A one-dimensional cluster A₃B₂ with contact forces

The real line holds three bosons A of mass 4 and two bosons B of mass 1. H = Σpᵢ²/2mᵢ + Σgᵢⱼδ(xᵢ − xⱼ) over ten pairs (ħ = 1), where g(AA) = −1, g(AB) = −2 and g(BB) = −3. Is A₃B₂ stable, and where is the bottom E of its spectrum?

Decimal bounds, including those on the margin of stability, are rounded outwards (lower ones down, upper ones up). Percentages come from the printed bounds.

A pair of reduced mass μ has the cusp exp(−κ|x|), with κ = −μg: κ(AA) = 1 × 2 = 2, κ(AB) = 2 × 4/5 = 8/5 and κ(BB) = 3 × 1/2 = 3/2. So A₂ is bound at −½ × 2 × 1 = −1, AB is bound at −½ × 8/5 × 2 = −8/5 and B₂ is bound at −½ × 3/2 × 3 = −9/4.

Hall–Post: the internal kinetic energy is the sum of the pairs' relative ones with weights (mᵢ + mⱼ)/14, and each weight divides that pair's energy. That gives E ≥ −3 × 1/(4/7) − 6 × (8/5)/(5/14) − (9/4)/(1/7) = −1197/25 = −47.8800.

Barta: E is at least the least Hψ/ψ of any positive ψ. The product ψ of the ten cusps cancels every δ, and decays in each gap at the rate a = Σκ of the pairs spanning it. With vᵢ = −∂ᵢ ln ψ/mᵢ, the six orderings up to reflection have
ordering | a | v | Hψ/ψ = −Σ½mv² | probability
AAABB | 36/5, 52/5, 48/5, 63/10 | −9/5, −4/5, 1/5, 33/10, 63/10 | −162/25 − 32/25 − 2/25 − 1089/200 − 3969/200 = −3313/100 | 0.2156
AABAB | 36/5, 52/5, 103/10, 63/10 | −9/5, −4/5, 1/10, 1, 63/10 | −162/25 − 32/25 − 1/200 − 2 − 3969/200 = −2961/100 | 0.2010
AABBA | 36/5, 52/5, 103/10, 36/5 | −9/5, −4/5, 1/10, 31/10, 9/5 | −162/25 − 32/25 − 1/200 − 961/200 − 162/25 = −381/20 | 0.1758
ABAAB | 36/5, 103/10, 103/10, 63/10 | −9/5, −31/10, 0, 1, 63/10 | −162/25 − 961/200 − 2 − 3969/200 = −3313/100 | 0.2029
ABABA | 36/5, 103/10, 103/10, 36/5 | −9/5, −31/10, 0, 31/10, 9/5 | −162/25 − 961/200 − 961/200 − 162/25 = −2257/100 | 0.0888
BAAAB | 63/10, 103/10, 103/10, 63/10 | −63/10, −1, 0, 1, 63/10 | −3969/200 − 2 − 2 − 3969/200 = −4369/100 | 0.1159
The least value, in BAAAB, proves E ≥ −4369/100 = −43.6900. The probabilities go as 1/Πa, halved for ABABA and BAAAB with no separate mirror image, and averaging with their unrounded values gives E ≤ −30.2339.

The v need not be a gradient. Squaring ∂ᵢ + mᵢvᵢ proves E ≥ −max Σ½mv² whenever the separation speeds of two neighbours, before and after their exchange, add up to at least −2g: 2 for AA, 4 for AB and 6 for BB. The optimum rounds to this, with v reversed and negated in mirror images.
ordering | v | Σ½mv²
AAABB | −1.77, −0.77, 0.23, 3.13, 6.13 | 31.2443
AABAB | −2, −1, 0.34, 1.44, 5.83 | 31.19945
AABBA | −2.21, −1.21, 0.03, 3.03, 2.64 | 31.2265
ABAAB | −2.22, −2.44, 0.22, 1.22, 5.55 | 31.30845
ABABA | −2.43, −2.76, 0, 2.76, 2.43 | 31.2372
BAAAB | −5.22, −1, 0, 1, 5.22 | 31.2484
In AAABB, for instance, AA has 2 × 1 = 2, AB has 2.9 + 1.1 = 4 with AABAB and BB has 2 × 3 = 6. Hence E ≥ −31.30845.

For an upper bound, let the rate in a gap depend freely on the two groups that it separates: a = 8.2 for A–A₂B₂, 5.8 for B–A₃B, 11.2 for A₂–AB₂, 10.9 for AB–A₂B and 9.2 for B₂–A₃.
ordering | probability, rounded to sum to 1 | v | Σ½mv² | contacts Σga
AAABB | 0.2365 | −2.05, −0.75, 0.5, 3.4, 5.8 | 32.63 | −8.2 − 11.2 − 18.4 − 17.4 = −55.2
AABAB | 0.1996 | −2.05, −0.75, 0.3, 1.275, 5.8 | 29.65 | −8.2 − 22.4 − 21.8 − 11.6 = −64
AABBA | 0.1412 | −2.05, −0.75, 0.3, 2.7, 2.05 | 21.63 | −8.2 − 22.4 − 32.7 − 16.4 = −79.7
ABAAB | 0.2051 | −2.05, −2.7, 0, 1.275, 5.8 | 32.12 | −16.4 − 21.8 − 10.9 − 11.6 = −60.7
ABABA | 0.0726 | −2.05, −2.7, 0, 2.7, 2.05 | 24.10 | −16.4 − 21.8 − 21.8 − 16.4 = −76.4
BAAAB | 0.1450 | −5.8, −1.275, 0, 1.275, 5.8 | 40.14 | −11.6 − 10.9 − 10.9 − 11.6 = −45
The unrounded entries give E ≤ −30.7565, and sums of 3, 8 and 24 such functions, with identical particles told apart and then symmetrized, give −30.7956, −30.8736 and −30.9183 (7.0 s).

Against E ≤ −30.9183, relative gaps are 55% for Hall–Post, 41% for Barta and 1.1% for the unrounded v, whose bound is −31.2472 (20 ms). Uncertified, the optimum's multipliers (and the trial state) give probability 0.248 (0.238) to AAABB, 0.209 (0.208) to ABAAB and 0.197 (0.199) to AABAB, the trial state's three likeliest orderings, while ⟨δ⟩ is 4.09 (4.21) for AA, 3.44 (3.37) for AB and 3.00 (2.93) for BB.

The same bound on the fragments gives thresholds of at least −16.7685 for A + A₂B₂, at least −13.5949 for B + A₃B, at least −8.4007 for A₂ + AB₂, at least −7.4214 for AB + A₂B and −25/4 for B₂ + A₃. So A₃B₂ is stable, by at least 14.1498, or about 46% of |E|.